Keeping one direction of a positive remainder for a well with exponential walls

A particle on the line has H = −d²/dx² + V with V = (1/2)e^(−4x) + e^(2x) (ħ²/2m = 1). E₀ is its lowest energy. Compare V with a solvable potential, then improve that bound by the Cauchy–Schwarz inequality.

Bounds are rounded outwards (lower ones down, upper ones up). Percentages come from the rounded numbers as printed.

Put y = e^(−x) > 0, so that y′ = −y and V = y⁴/2 + 1/y².

With the Morse potential V₀ = 9y² − 21y, H₀ has levels eₙ = −(3 − n)² for n < 3, and a continuum from 0. It has φ = y³ e^(−3y) at energy e₀ = −9 and a gap Δ = 5 above it. The remainder P = V − V₀ − 12 is nonnegative,
  y²(V − V₀ − 12) = y⁶/2 − 9y⁴ + 21y³ − 12y² + 1 = y(y − 1/2)²[(1/2)y(y − 2)² + (5/2)(y − 17/8)² + 123/128] + (77/32)(y − 7/11)² + 9/352 ≥ 0
and dropping it gives E₀ ≥ −9 + 12 = 3.

Keep instead P ≥ |Pφ⟩⟨Pφ|/⟨P⟩ and H₀ ≥ e₀ + Δ(1 − |φ⟩⟨φ|). Their sum exceeds e₀ by at least the lower eigenvalue δ of a 2 × 2 matrix on the span of φ and Pφ, with trace Δ + ⟨P²⟩/⟨P⟩ and determinant Δ⟨P⟩. Averaging over the normalized φ², ⟨yⁿ⁺¹⟩/⟨yⁿ⟩ = (n + 6)/6, so ⟨1/y⁴⟩ = 54/5, ⟨1/y²⟩ = 9/5, ⟨1/y⟩ = 6/5, ⟨y⟩ = 1, ⟨y²⟩ = 7/6, ⟨y³⟩ = 14/9, ⟨y⁴⟩ = 7/3, ⟨y⁵⟩ = 35/9, ⟨y⁶⟩ = 385/54 and ⟨y⁸⟩ = 5005/162. Then
  ⟨P⟩ = ⟨y⁴/2 − 9y² + 21y − 12 + 1/y²⟩ = 7/6 − 21/2 + 21 − 12 + 9/5 = 22/15
  ⟨P²⟩ = ⟨y⁸/4 − 9y⁶ + 21y⁵ + 69y⁴ − 378y³ + 658y² − 504y + 126 + 42/y − 24/y² + 1/y⁴⟩ = 5005/648 − 385/6 + 245/3 + 161 − 588 + 2303/3 − 504 + 126 + 252/5 − 216/5 + 54/5 = 3817/648
  trace = 5 + (3817/648)/(22/15) = 3895/432 and determinant = 22/3
so E₀ ≥ 3 + δ = 3 + 3895/864 − √((3895/864)² − 22/3) > 3.90. From above, φ itself gives E₀ ≤ 3 + 22/15 = 67/15 < 4.47.

So 3.90 ≤ E₀ ≤ 4.47, a gap of 20% of the zero-point energy (2.84). Numerically (uncertified) E₀ ≈ 4.341. On the same scale the lower bounds 3.00 and 3.90 miss it by 47% and 16%, and the upper by 4.5%. The projection recovers 67% of what dropping P lost.